Slicing a planar region

A particle is confined by hard walls to |x| < 1 and |y| < w/2, where w = 1 − x²/2 − x⁴/2. Enclose the lowest eigenvalue E₀ of −∇².

Bounds are rounded outwards (lower ones down, upper ones up), and the constants 5.78 and 49/5 are rounded down. Gaps and percentages come from the rounded numbers as printed.

As
  1 − w = x²/2 + x⁴/2 ≥ 0
the region fits in a rectangle, and E₀ ≥ π²(1/4 + 1) = 5π²/4 > 12.33. The region's area is 2 − 1/3 − 1/5 = 22/15, so by Faber–Krahn, with the unit disc's level above 5.78, E₀ ≥ 5.78π/(22/15) = 867π/220 > 12.38.

Each vertical slice costs at least π²/w², and π² > 49/5. So for any f(x) > 0, E₀ ≥ inf U with U = 49/(5w²) − f″/f.

f = e^(−7x²/4) has −f″/f = 7/2 − 49x²/4, and
  (1 − x)²(1 + x)²(2 + x²)²(U − 105/8) = 7/10 − 21x²/2 + 623x⁴/8 + 35x⁶/2 − 273x⁸/8 − 49x¹⁰/4 = (315/8)(x² − 2/15)² + x⁴(1 − x²)(231/8 + 371x²/8 + 49x⁴/4) + 77x⁴/8 ≥ 0
so E₀ ≥ 105/8 > 13.12.

f = (1 − x²)e^(−x²) has −f″/f = −2(2 − 7x² + 2x⁴)/((1 + x)(x − 1)), and
  (1 − x)²(1 + x)²(2 + x²)²(U − 55/4) = 1/5 − x² + 181x⁴/4 + 21x⁶/2 − 47x⁸/4 − 4x¹⁰ = (5/4)(x² − 2/5)² + x⁴(1 − x²)(21/4 + 63x²/4 + 4x⁴) + 155x⁴/4 ≥ 0
so E₀ ≥ 55/4 = 13.75.

The state g(x)√(2/w) cos(πy/w) has the energy ∫[g′² + π²g²/w² + (π²/12 + 1/4)g²w′²/w²] and the squared norm ∫g², if g(±1) = 0. For g = (1 − x²)²w = 1 − 5x²/2 + 3x⁴/2 + x⁶/2 − x⁸/2,
  ∫g′² = 50/3 − 24 + 12/7 + 152/9 − 78/11 − 48/13 + 32/15 = 118016/45045
  ∫g²/w² = 2 − 8/3 + 12/5 − 8/7 + 2/9 = 256/315
  ∫g²w′²/w² = 2/3 − 12/7 + 8/9 + 18/11 − 24/13 + 8/15 = 7424/45045
  ∫g² = 2 − 10/3 + 37/10 − 13/7 − 5/18 + 8/11 − 5/26 − 1/15 + 1/34 = 558592/765765
so E₀ ≤ [118016/45045 + 1856/45045 + π²(256/315 + 1856/135135)]/(558592/765765) < 14.83.

So 13.75 ≤ E₀ ≤ 14.83, a gap of 7.3% of E₀ itself. Numerically (uncertified) E₀ ≈ 14.769. On the same scale the lower bounds 12.33, 12.38, 13.12 and 13.75 miss it by 17%, 16%, 11% and 6.9%, and the upper by 0.41%.